Orientation of HHgI in 8 kV/cm

Treat HHgI as a rigid linear rotor with B = 0.9295 GHz. A static field of 8 kV/cm acts on its dipole of 1.98 D (B3LYP/def2-TZVPPD). The coupling is 0.5034 GHz per D·kV/cm. In units of B, rounded, with constants dropped and nuclear spin ignored,

H = J² − 8.58 cos θ,

where θ is the angle between axis and field. The angular momentum J has projection M = 1 on the field. Bound the lowest energy E in this sector, and its ⟨cos θ⟩. All claims are about this model, not about experiment.

Bounds, including derived ones and the tabulated min U and max U, are rounded outwards (lower ones down, upper ones up). Slacks come from the printed numbers.

Put c = cos θ and write the state's θ dependence as (1 − c²)^(1/2)f(c). Then H takes f to −(1 − c²)f″ + 4cf′ + (2 − 8.58c)f. Dropping the derivatives gives E ≥ −6.58, from c = 1. The field-free state f = 1 has ⟨c⟩ = 0 and ⟨c²⟩ = 0.2, so E ≤ 2.000.

For f = exp(∫W dc) the local energy is

U = 2 − 8.58c + 4cW − (1 − c²)(W′ + W²),

and Barta's inequalities put E between its least and greatest values on [−1, 1]. The least is concave in W, so finding a good polynomial W is a convex problem.

W = 1.5 gives U = −0.25 − 2.58c + 2.25c², with minimum −0.990 at c = 0.57.

W = 1.7243 − 0.2797c gives U ≈ −0.69351 − 0.71823c + 1.49648c² − 0.96457c³ + 0.07823c⁴, with minima −0.8018 at c = 0.36 and −0.8016 at c = 1.

W = 1.7911 − 0.446c + 0.115c² gives U ≈ −0.762039 − 0.047939c + 0.36717c² − 0.805081c³ + 0.597644c⁴ − 0.10258c⁵ + 0.013225c⁶, with minima −0.76393 at c = 0.09 and −0.76411 at c = 0.72.

In the table, Ritz's upper bound uses a polynomial f of one degree more than W. Degree 25 gives E ≤ −0.75659535, which is 2.76 below the field-free state's energy. Slack is the distance from min U up to that bound, relative to 2.76. The moments are those of the dual optimum, an uncertified distribution on the lowest points of U.

degree of W | min U | slack | max U | Ritz | ⟨c⟩ | ⟨c²⟩ | time
0 | −0.99 | 8.5% | 4.6 | −0.32 | 0.539 | 0.291 | 30 ms
1 | −0.802 | 1.6% | 2.6 | −0.725 | 0.525 | 0.353 | 80 ms
2 | −0.7642 | 0.28% | 1.2 | −0.75563 | 0.523 | 0.362 | 70 ms
3 | −0.7589 | 0.084% | 0.5 | −0.756581 | 0.523 | 0.363 | 100 ms
5 | −0.75679 | 0.0071% | −0.34 | −0.75659535 | 0.523 | 0.364 | 200 ms
7 | −0.756615 | 0.00071% | −0.63 | −0.75659535 | 0.522 | 0.364 | 200 ms
10 | −0.75659602 | 2.4×10⁻⁵% | −0.744 | −0.75659535 | 0.522 | 0.364 | 500 ms

The state of degree 25 has ⟨c⟩ = 0.522 and ⟨c²⟩ = 0.364. Altogether −0.75659602 ≤ E ≤ −0.75659535, or about −0.7033 GHz for HHgI. Barta's lower bound is closer than Ritz's upper one at degree 0. The constant W = 8.58/4 would make U flat, and the bound exact, if the cos²θ coupling were W² ≈ 4.60 in place of 0.

E is concave in the coupling x = 8.58 of cos θ, with slope −⟨cos θ⟩. Lower bounds on either side (each from its own W), with the Ritz bound at x (rounded up), therefore enclose the slope. W of degree 0 gives E ≥ 0.5 at x = 5.58 and E ≥ −2.71 at 11.58, so (0.5 + 0.75)/3 ≤ ⟨cos θ⟩ ≤ (−0.75 + 2.71)/3, or 0.41 ≤ ⟨cos θ⟩ ≤ 0.66. W of degree 1 gives E ≥ 0.63 at x = 5.58 and E ≥ −2.48 at 11.58, so (0.63 + 0.75)/3 ≤ ⟨cos θ⟩ ≤ (−0.75 + 2.48)/3, or 0.46 ≤ ⟨cos θ⟩ ≤ 0.58. W of degree 10 gives E ≥ −0.7513725 at x = 8.57 and E ≥ −0.7618223 at 8.59, so (−0.7513725 + 0.7565953)/0.01 ≤ ⟨cos θ⟩ ≤ (−0.7565953 + 0.7618223)/0.01, or 0.52228 ≤ ⟨cos θ⟩ ≤ 0.52270. The mean dipole of HHgI along the field is between 1.03411 and 1.03495 D.

Gaps and ratios use the printed bounds unless stated. Intermediate decimals and uncertified values are each rounded from full precision. The final lower bound is the table's at degree 10.